Bounding H² instead of H: eight Pauli strings on four qubits

Each site has a spin ½ with Pauli matrices X, Y, Z, and a string is a product of these. Enclose the lowest eigenvalue E₀ of
  (a) H = Y₃ − Z₁X₂ − Z₁Z₂ + X₁X₃ + Y₁Z₄ − X₁Y₂X₃ − Z₁X₂Y₄ + Z₂Z₃X₄
  (b) H = −2Y₃ − 3Z₁X₂ − 3Z₁Z₂ + 2X₁X₃ − 3Y₁Z₄ − 3X₁Y₂X₃ + Z₁X₂Y₄ + Z₂Z₃X₄

Bounds are rounded outwards (lower ones down, upper ones up). Percentages come from the rounded numbers as printed.

(a) A sum Σ aP of mutually anticommuting strings squares to Σ a², so it is at least −√(Σ a²). Splitting the terms into such groups,
  −Z₁X₂ + X₁X₃ + Z₂Z₃X₄ + Y₁Z₄ ≥ −√(1 + 1 + 1 + 1) = −2
  −Z₁Z₂ − Z₁X₂Y₄ ≥ −√(1 + 1) = −√2
  −X₁Y₂X₃ + Y₃ ≥ −√(1 + 1) = −√2
and E₀ ≥ −2 − 2√2 ≥ −4.8285.

In H², only commuting pairs leave cross terms:
  2(Y₃)(−Z₁X₂) = −2Z₁X₂Y₃
  2(Y₃)(−Z₁Z₂) = −2Z₁Z₂Y₃
  2(Y₃)(Y₁Z₄) = 2Y₁Y₃Z₄
  2(Y₃)(−Z₁X₂Y₄) = −2Z₁X₂Y₃Y₄
  2(−Z₁X₂)(−X₁Y₂X₃) = −2Y₁Z₂X₃
  2(−Z₁X₂)(−Z₁X₂Y₄) = 2Y₄
  2(−Z₁Z₂)(−X₁Y₂X₃) = 2Y₁X₂X₃
  2(−Z₁Z₂)(Z₂Z₃X₄) = −2Z₁Z₃X₄
  2(X₁X₃)(−X₁Y₂X₃) = −2Y₂
  2(Y₁Z₄)(−Z₁X₂Y₄) = −2X₁X₂X₄
  2(−X₁Y₂X₃)(−Z₁X₂Y₄) = −2Y₁Z₂X₃Y₄
  2(−X₁Y₂X₃)(Z₂Z₃X₄) = −2X₁X₂Y₃X₄
  2(−Z₁X₂Y₄)(Z₂Z₃X₄) = 2Z₁Y₂Z₃Z₄
So H² = 8 − 2Z₁X₂Y₃ − 2Z₁Z₂Y₃ + 2Y₁Y₃Z₄ − 2Z₁X₂Y₃Y₄ − 2Y₂ + 2Y₁X₂X₃ − 2Y₁Z₂X₃ + 2Y₄ − 2Z₁Z₃X₄ − 2X₁X₂X₄ − 2Y₁Z₂X₃Y₄ − 2X₁X₂Y₃X₄ + 2Z₁Y₂Z₃Z₄.

Grouping again,
  −2Y₂ + 2Y₁X₂X₃ − 2X₁X₂X₄ − 2Y₁Z₂X₃Y₄ ≤ √(4 + 4 + 4 + 4) = 4
  −2Y₁Z₂X₃ + 2Z₁Y₂Z₃Z₄ − 2Z₁X₂Y₃Y₄ ≤ √(4 + 4 + 4) = 2√3
  −2Z₁X₂Y₃ − 2Z₁Z₂Y₃ − 2Z₁Z₃X₄ + 2Y₁Y₃Z₄ ≤ √(4 + 4 + 4 + 4) = 4
  −2X₁X₂Y₃X₄ + 2Y₄ ≤ √(4 + 4) = 2√2
Thus H² ≤ 16 + 2√2 + 2√3 and E₀ ≥ −4.7215.

For an upper bound, start from the uniform mixture with Z₁X₂ = Z₁X₂Y₄ = 1, Y₃ = −1. With c = cos θ and s = sin θ, U = exp(iθG/2) has U†PU = cP + i·sPG if P anticommutes with G. Apply U in turn for
  G = X₁Y₂Z₃, c₁ = 21/29, s₁ = −20/29
  G = Z₂X₃X₄, c₂ = 15/17, s₂ = −8/17
  G = Y₂Y₄, c₃ = 12/13, s₃ = 5/13
  G = Y₁X₂X₃Y₄, c₄ = 24/25, s₄ = 7/25
Only products of the fixed strings have nonzero means in the starting state, so ⟨Y₃⟩ = −c₁c₂c₄ = −1512/2465, ⟨Z₁X₂⟩ = c₂c₃c₄ = 864/1105, ⟨Z₁Z₂⟩ = s₃ = 5/13, ⟨X₁X₃⟩ = −c₃s₄ = −84/325, ⟨Y₁Z₄⟩ = −s₁s₂c₃c₄ = −9216/32045, ⟨X₁Y₂X₃⟩ = −s₁c₂ = 300/493, ⟨Z₁X₂Y₄⟩ = c₃c₄ = 288/325, ⟨Z₂Z₃X₄⟩ = c₁s₂c₄ = −4032/12325. This gives ⟨H⟩ = −1512/2465 − 864/1105 − 5/13 − 84/325 − 9216/32045 − 300/493 − 288/325 − 4032/12325 ≤ −4.1477.

Hence −4.7215 ≤ E₀ ≤ −4.1477, a gap of 14% of the trial energy's depth below the spectrum's mean (at 0). Numerically (uncertified) E₀ ≈ −4.2167, so the lower bound has 88% of the slack.

(b) Grouping the terms,
  −3Z₁X₂ − 3Z₁Z₂ + 2X₁X₃ − 3Y₁Z₄ ≥ −√(9 + 9 + 4 + 9) = −√31
  −3X₁Y₂X₃ − 2Y₃ ≥ −√(9 + 4) = −√13
  Z₂Z₃X₄ + Z₁X₂Y₄ ≥ −2 (term by term)
and E₀ ≥ −2 − √13 − √31 ≥ −11.1734.

The cross terms are
  2(−2Y₃)(−3Z₁X₂) = 12Z₁X₂Y₃
  2(−2Y₃)(−3Z₁Z₂) = 12Z₁Z₂Y₃
  2(−2Y₃)(−3Y₁Z₄) = 12Y₁Y₃Z₄
  2(−2Y₃)(Z₁X₂Y₄) = −4Z₁X₂Y₃Y₄
  2(−3Z₁X₂)(−3X₁Y₂X₃) = −18Y₁Z₂X₃
  2(−3Z₁X₂)(Z₁X₂Y₄) = −6Y₄
  2(−3Z₁Z₂)(−3X₁Y₂X₃) = 18Y₁X₂X₃
  2(−3Z₁Z₂)(Z₂Z₃X₄) = −6Z₁Z₃X₄
  2(2X₁X₃)(−3X₁Y₂X₃) = −12Y₂
  2(−3Y₁Z₄)(Z₁X₂Y₄) = −6X₁X₂X₄
  2(−3X₁Y₂X₃)(Z₁X₂Y₄) = 6Y₁Z₂X₃Y₄
  2(−3X₁Y₂X₃)(Z₂Z₃X₄) = −6X₁X₂Y₃X₄
  2(Z₁X₂Y₄)(Z₂Z₃X₄) = −2Z₁Y₂Z₃Z₄
So H² = 46 + 12Z₁X₂Y₃ + 12Z₁Z₂Y₃ + 12Y₁Y₃Z₄ − 4Z₁X₂Y₃Y₄ − 12Y₂ + 18Y₁X₂X₃ − 18Y₁Z₂X₃ − 6Y₄ − 6Z₁Z₃X₄ − 6X₁X₂X₄ + 6Y₁Z₂X₃Y₄ − 6X₁X₂Y₃X₄ − 2Z₁Y₂Z₃Z₄.

Grouping again,
  −12Y₂ + 18Y₁X₂X₃ − 18Y₁Z₂X₃ ≤ √(144 + 324 + 324) = 6√22
  12Z₁X₂Y₃ + 12Z₁Z₂Y₃ − 6Z₁Z₃X₄ + 12Y₁Y₃Z₄ ≤ √(144 + 144 + 36 + 144) = 6√13
  −6X₁X₂X₄ + 6Y₁Z₂X₃Y₄ ≤ √(36 + 36) = 6√2
  −6X₁X₂Y₃X₄ − 6Y₄ ≤ √(36 + 36) = 6√2
  −2Z₁Y₂Z₃Z₄ − 4Z₁X₂Y₃Y₄ ≤ √(4 + 16) = 2√5
Thus H² ≤ 46 + 12√2 + 2√5 + 6√13 + 6√22 and E₀ ≥ −10.8268.

For an upper bound, take these blocks side by side (unnormalized, with Z = 1 on ↑):
  5|↑↑↑⟩ − 4i|↑↑↓⟩ + (1 − i)|↑↓↑⟩ + (−1 − 3i)|↑↓↓⟩ + (1 + 3i)|↓↑↑⟩ + (1 − i)|↓↑↓⟩ − 4i|↓↓↑⟩ − 5|↓↓↓⟩ on sites 1, 2 and 4, with ⟨X₁⟩ = 18/53, ⟨X₁Y₂⟩ = −48/53, ⟨Y₁Z₄⟩ = 22/53, ⟨Z₁X₂⟩ = 34/53, ⟨Z₁Z₂⟩ = 29/53, ⟨Z₂X₄⟩ = −4/53, ⟨Z₁X₂Y₄⟩ = −38/53
  6|↑⟩ + (−5 + 3i)|↓⟩ on site 3, with ⟨X₃⟩ = −6/7, ⟨Y₃⟩ = 18/35, ⟨Z₃⟩ = 1/35
A term's mean is the product of its parts' means in the blocks. This gives ⟨H⟩ = −2·(18/35) − 3·(34/53) − 3·(29/53) + 2·(18/53)·(−6/7) − 3·(22/53) − 3·(−48/53)·(−6/7) − 38/53 + (−4/53)·(1/35) ≤ −9.4700.

Hence −10.8268 ≤ E₀ ≤ −9.4700, a gap of 14% of the trial energy's depth below the spectrum's mean (at 0). Numerically E₀ ≈ −10.0364, so the lower bound has 58% of the slack.